Ground-state phase diagram of the Ising model on the chain

The infinite chain has a site at every integer x, and R is the distance between two sites. Each site has a spin σ = ±1, and H = Σ J σᵢσⱼ, counting each pair once, with couplings labelled by symmetry class.

class | R² | example | pairs per site
1 | 1 | 0 to 1 | 1
3 | 9 | 0 to 3 | 1
4 | 16 | −3 to 1 | 1
5 | 25 | −4 to 1 | 1

Bound the ground-state energy per site, E₀, for all real J₁, J₃, J₄ and J₅.

With spatial averages C = ⟨σᵢσⱼ⟩, the energy per site is E = J₁C₁ + J₃C₃ + J₄C₄ + J₅C₅. An inequality that holds in every state of a small cluster can be averaged over all the cluster's symmetry images. That makes it a linear constraint on these moments in any configuration, periodic or not. Below, a, b, c, … are the values on a cluster's sites, in order, and brackets give the classes of their pairs.

On the straight row a at −3, b at 0, c at 1 [bc in class 1; ab in 3; ac in 4], ⟨(a−b+c)²⟩ = 3 − 2C₁ − 2C₃ + 2C₄ ≥ 1, as the sum is odd, so L₁ = 1 − C₁ − C₃ + C₄ ≥ 0.
On the straight row a at −4, b at 0, c at 1 [bc in 1; ab in 4; ac in 5], (a−b+c)² ≥ 1 gives L₂ = 1 − C₁ − C₄ + C₅ ≥ 0.
On the sites of L₂, (a+b−c)² ≥ 1 gives L₃ = 1 − C₁ + C₄ − C₅ ≥ 0.
On the sites of L₁, (a+b−c)² ≥ 1 gives L₄ = 1 − C₁ + C₃ − C₄ ≥ 0.
On the sites of L₁, (b+c−a)² ≥ 1 gives L₅ = 1 + C₁ − C₃ − C₄ ≥ 0.
On the sites of L₂, (b+c−a)² ≥ 1 gives L₆ = 1 + C₁ − C₄ − C₅ ≥ 0.
On the sites of L₂, (a+b+c)² ≥ 1 gives L₇ = 1 + C₁ + C₄ + C₅ ≥ 0.
On the sites of L₁, (a+b+c)² ≥ 1 gives L₈ = 1 + C₁ + C₃ + C₄ ≥ 0.
On the straight row a at 2, b at 1, c at 0, d at −1 [ab, bc, cd in 1; da in 3], one of a = b, b = c, c = d, d ≠ a must fail. Their failure rates obey 3(1 − C₁)/2 + (1 + C₃)/2 ≥ 1, or L₉ = 2 − 3C₁ + C₃ ≥ 0.
On the straight row a at 1, b at 0, c at 3, d at −2 [ab in 1; bc, da in 3; cd in 5], one of a = b, b ≠ c, c ≠ d, d ≠ a must fail. Their failure rates obey (1 − C₁)/2 + 2(1 + C₃)/2 + (1 + C₅)/2 ≥ 1, or L₁₀ = 2 − C₁ + 2C₃ + C₅ ≥ 0.
On the straight row a at 1, b at −2, c at 3, d at 0 [da in 1; ab, cd in 3; bc in 5], one of a = b, b = c, c = d, d ≠ a must fail. Their failure rates obey 2(1 − C₃)/2 + (1 − C₅)/2 + (1 + C₁)/2 ≥ 1, or L₁₁ = 2 + C₁ − 2C₃ − C₅ ≥ 0.
On the straight row a at 2, b at −1, c at 0, d at 1 [bc, cd, da in 1; ab in 3], one of a = b, b ≠ c, c ≠ d, d ≠ a must fail. Their failure rates obey (1 − C₃)/2 + 3(1 + C₁)/2 ≥ 1, or L₁₂ = 2 + 3C₁ − C₃ ≥ 0.
On the straight row a at −1, b at 0, c at 1, d at 3, e at 4 [ab, bc, de in 1; ac, cd in a further class 2, with R² = 4; bd, ce in 3; ad, be in 4; ae in 5], ⟨(a−b+c−d+e)²⟩ = 5 − 6C₁ + 4C₃ − 4C₄ + 2C₅ ≥ 1, so L₁₃ = 2 − 3C₁ + 2C₃ − 2C₄ + C₅ ≥ 0.
On the sites of L₁₃, ⟨(a+b+c−d−e)²⟩ = 5 + 6C₁ − 4C₃ − 4C₄ − 2C₅ ≥ 1, so L₁₄ = 2 + 3C₁ − 2C₃ − 2C₄ − C₅ ≥ 0.
On the straight row −3, 0, 2 [bc in 2; ab in 3; ac in 5], (a−b+c)² ≥ 1 gives 1 − C₃ + C₅ − C₂ ≥ 0. On the straight row a at −1, b at 0, c at 1, d at 2, e at 3 [ab, bc, cd, de in 1; ac, bd, ce in 2; ad, be in 3; ae in 4], ⟨(a−b+c−d+e)²⟩ = 5 − 8C₁ − 4C₃ + 2C₄ + 6C₂ ≥ 1, so 2 − 4C₁ − 2C₃ + C₄ + 3C₂ ≥ 0. Adding these two with weights 3 and 1 cancels C₂ and leaves L₁₅ = 5 − 4C₁ − 5C₃ + C₄ + 3C₅ ≥ 0.
On the straight row −3, 0, 2 [bc in 2; ab in 3; ac in 5], (a+b−c)² ≥ 1 gives 1 + C₃ − C₅ − C₂ ≥ 0. On the straight row a at −1, b at 0, c at 1, d at 2, e at 3 [ab, bc, cd, de in 1; ac, bd, ce in 2; ad, be in 3; ae in 4], ⟨(a+b+c+d+e)²⟩ = 5 + 8C₁ + 4C₃ + 2C₄ + 6C₂ ≥ 1, so 2 + 4C₁ + 2C₃ + C₄ + 3C₂ ≥ 0. Adding these two with weights 3 and 1 cancels C₂ and leaves L₁₆ = 5 + 4C₁ + 5C₃ + C₄ − 3C₅ ≥ 0.

These enclose a polytope with 10 vertices. As E is linear, its least value at a vertex bounds E₀ from below.

vertex | k with Lₖ = 0 | C₁ | C₃ | C₄ | C₅ | E
I | 1, 2, 3, 4, 5, 6, 9, 11, 13, 14, 15 | 1 | 1 | 1 | 1 | J₁ + J₃ + J₄ + J₅
II | 2, 4, 5, 6, 7, 8, 10, 12, 13, 14, 16 | −1 | −1 | 1 | −1 | J₄ − J₁ − J₃ − J₅
III | 1, 5, 7, 11, 12, 14, 15 | −1/3 | 1 | −1/3 | −1/3 | (3J₃ − J₁ − J₄ − J₅)/3
IV | 3, 4, 6, 16 | 1/5 | −3/5 | 1/5 | 1 | (J₁ − 3J₃ + J₄ + 5J₅)/5
V | 3, 6, 8, 11, 12, 14, 16 | −3/5 | 1/5 | −3/5 | 1 | (J₃ + 5J₅ − 3J₁ − 3J₄)/5
VI | 3, 4, 8, 9, 10, 13, 16 | 1/3 | −1 | −1/3 | 1/3 | (J₁ − 3J₃ − J₄ + J₅)/3
VII | 1, 3, 7, 8, 9, 10 | 1/2 | −1/2 | −1 | −1/2 | (J₁ − J₃ − 2J₄ − J₅)/2
VIII | 1, 3, 7, 8, 11, 12 | −1/2 | 1/2 | −1 | 1/2 | (J₃ + J₅ − J₁ − 2J₄)/2
IX | 1, 2, 7, 9, 10, 13, 15 | 3/5 | −1/5 | −3/5 | −1 | (3J₁ − J₃ − 3J₄ − 5J₅)/5
X | 2, 5, 7, 15 | −1/5 | 3/5 | 1/5 | −1 | (3J₃ + J₄ − J₁ − 5J₅)/5

Periodic structures realize these:
I: σ = +1 everywhere.
II: σ = −1 only where x ≡ 0 mod 2 (2-site cell).
III: σ = +1 only where x ≡ 0 mod 3 (3-site cell).
IV: σ = −1 only where x ≡ 0, 1 mod 5 (5-site cell).
V: σ = +1 only where x ≡ 0, 2 mod 5 (5-site cell).
VI: σ = −1 only where x ≡ 0, 1, 2 mod 6 (6-site cell).
VII: σ = −1 only where x ≡ 0, 1, 2, 3 mod 8 (8-site cell).
VIII: σ = −1 only where x ≡ 0, 1, 3, 6 mod 8 (8-site cell).
IX: σ = −1 only where x ≡ 0, 1, 2, 3, 4 mod 10 (10-site cell).
X: σ = −1 only where x ≡ 0, 1, 3, 4, 7 mod 10 (10-site cell).

As all 10 are realized, the bound is always exact. A realized vertex is a ground state wherever no adjacent vertex (in brackets) is lower, for example:
VIII: 3J₁ + J₃ + 4J₄ + J₅ ≥ 0 (I), 4J₄ ≥ J₁ + 3J₃ + 3J₅ (II), J₁ + 3J₃ + 4J₄ ≥ 5J₅ (III), 4J₄ + 5J₅ ≥ J₁ + 3J₃ (V), J₁ ≥ J₃ + J₅ (VII).
IX: J₁ + 3J₃ + 4J₄ + 5J₅ ≥ 0 (I), 2J₄ ≥ 2J₁ + J₃ (II), 9J₃ + 2J₄ + 5J₅ ≥ 7J₁ (III), J₄ + 5J₅ ≥ J₁ + 3J₃ (VI), 5J₅ ≥ J₁ + 3J₃ + 4J₄ (VII), J₃ + J₄ ≥ J₁ (X).
X: 3J₁ + J₃ + 2J₄ + 5J₅ ≥ 0 (I), J₄ ≥ J₁ + 2J₃ (II), 3J₃ + 5J₅ ≥ J₁ + 4J₄ (III), J₁ ≥ J₃ + J₄ (IX).

The last table starts from the box in which each moment has its own range, and admits the Lₖ by cluster size. It counts the region's vertices and those that a structure realizes. The searches whose results were kept took 0.3 s.

inequalities | vertices | realized | relative volume
none | 16 | 2 | 7.89
up to 3 sites | 6 | 2 | 1.32
up to 4 sites | 12 | 8 | 1.14
up to 5 sites | 10 | 10 | 1.00